Exactly solvable pieces for the spin-1 Heisenberg model on a modulated square-octagon lattice, J = (1/3, 2/3, 1)

Spins 1 sit on an infinite square-octagon lattice with a periodic pattern of couplings. Its 2D cell has four sites (A1 to A4), and A3(1,0) is A3 shifted by (1,0) cells. Each cell's six bonds form three symmetry classes:
class 1, J₁ = 1/3: A1–A2, A3–A4 (making dimers)
class 2, J₂ = 2/3: A1–A4, A2–A3 (making dimers)
class 3, J₃ = 1: A1–A3(1,0), A2–A4(0,1) (making dimers)
H = Σ J Sᵢ·Sⱼ counts each bond once, with ħ = 1. Bound the ground-state energy per site, e.

Decimal bounds are rounded outwards (lower ones down, upper ones up). Gaps and percentages come from the printed numbers.

Let cₖ be the mean of ⟨S·S⟩ over class k. The classes have 1/2, 1/2 and 1/2 bonds per site, so e = (1/6)c₁ + (1/3)c₂ + (1/2)c₃. An operator inequality on a small piece, averaged over its symmetry copies, constrains c₁, c₂ and c₃ in any state. Minimizing e under such constraints gives a lower bound. A piece's sites are numbered as listed, and a sum of spins shares its letter with its quantum number.

Single bonds allow −2 ≤ c₁, c₂, c₃ ≤ 1, so e ≥ −2, with the optimum c = (−2, −2, −2).

Stars.
(a) On the two-arm star {A1, A2, A3(1,0)}, K = S₂+S₃ and T = S₁+K give S₁·K = (1/2)T(T+1) − (1/2)K(K+1) − 1, with minimum −3 at (K, T) = (2, 1) (next −2 at (1, 0), then −1 at (1, 1) and (2, 2)). Its bonds 1–2 (class 1) and 1–3 (class 3) give c₁ + c₃ ≥ −3, which the last optimum's −4 violates.
(b) The two-arm star {A1, A4, A3(1,0)} has the levels of (a). Its bonds 1–2 (class 2) and 1–3 (class 3) give c₂ + c₃ ≥ −3, which the last optimum's −4 violates.
By (a) and (b), e = (1/6)(c₁ + c₃) + (1/3)(c₂ + c₃) ≥ −1/2 − 1 = −3/2, now at c = (−1, −1, −2).

Complete multipartite pieces.
(c) On the square {A1, A3, A2, A4} (opposite corners first), K = S₁+S₂, L = S₃+S₄ and T = K+L give K·L = (1/2)T(T+1) − (1/2)L(L+1) − (1/2)K(K+1), with minimum −6 at (K, L, T) = (2, 2, 0) (next −5 at (2, 2, 1)). Its bonds 1–3, 2–4 (class 1) and 1–4, 2–3 (class 2) give 2c₁ + 2c₂ ≥ −6, which the last optimum's −4 satisfies.
They gain nothing, as c = (−1, −1, −2) still satisfies the one inequality kept for these pieces.

Trial states give upper bounds.
Put A2 and A4 down and A1 and A3 up, reversing with each step along the first or second axis. Then 2 of 2, 2 of 2 and 2 of 2 bonds are antiparallel, so c = (−1, −1, −1) and e ≤ −1.
On each antiparallel bond of class 2 or 3, with i up and j down, now apply exp(−2iθ SˣᵢSʸⱼ), and write s = sin θ, u = cos θ. These gates commute, and a partner of spin S shortens a site's mean spin by u^(2S). Summing 2S over a site's partners gives m = 4. With g = uᵐ⁻¹, a gated bond's ⟨S·S⟩ is multiplied by gᵢgⱼ + s(gᵢ + gⱼ), and any other's by u^(2S) for each partner that its ends don't share:
  c₁ = −u⁸
  c₂ = −u⁶ − 2su³
  c₃ = −u⁶ − 2su³
At s = 0.23, c ≈ (−0.8046, −1.2735, −1.2735) and e ≤ −1.1953.
Or isolate the bonds {A1, A3(1,0)} and {A2, A4(0,1)}, repeated in every cell. Rotation-averaged ground states make all other bonds vanish. So e ≤ (−2 × 2)/4 = −1.

Each row keeps the pieces above it, except in the last column. Gaps run from the exact fractions above to the −1.1953 of the gated state, relative to its magnitude.
pieces added | inequalities kept for these pieces (the strongest for each left side) | e ≥ | gap | e ≥ from these and single bonds
single bonds | 6 | −2.0000 | 67% | −2.0000
stars | 4 | −1.5000 | 25% | −1.5000
complete multipartite pieces | 1 | −1.5000 | 25% | −1.8334
The last column also rests on:
  for complete multipartite pieces, e = (1/6)c₂ + (1/2)c₃ + (1/12)(2c₁ + 2c₂) ≥ −1/3 − 1 − 1/2 = −11/6
Of the inequalities kept in all rows together, two aren't printed above, as no bound in the table needs them.

So −1.5000 ≤ e ≤ −1.1953. The gated state leaves slack 0.9219 in (a) and 0.4530 in (b). Multiplied by 1/6 and 1/3, that is 50% and 50% of the gap of 0.3047. With e ≤ −1.1953, the inequalities above force −1.958 ≤ c₁ ≤ 0.829; c₂ ≤ −0.085; c₃ ≤ −0.723.

Varying J₂ alone also uses:
  c₁ + c₂ + c₃ ≥ −4, from equal weights on the three-arm star {A1, A2, A4, A3(1,0)}
The bound is then a broken line:
J₂ | optimal c | e ≥
0 to 1 | (−1, −1, −2) | −7/6 − (1/2)J₂
1 to 2 | (−1, −2, −1) | −2/3 − J₂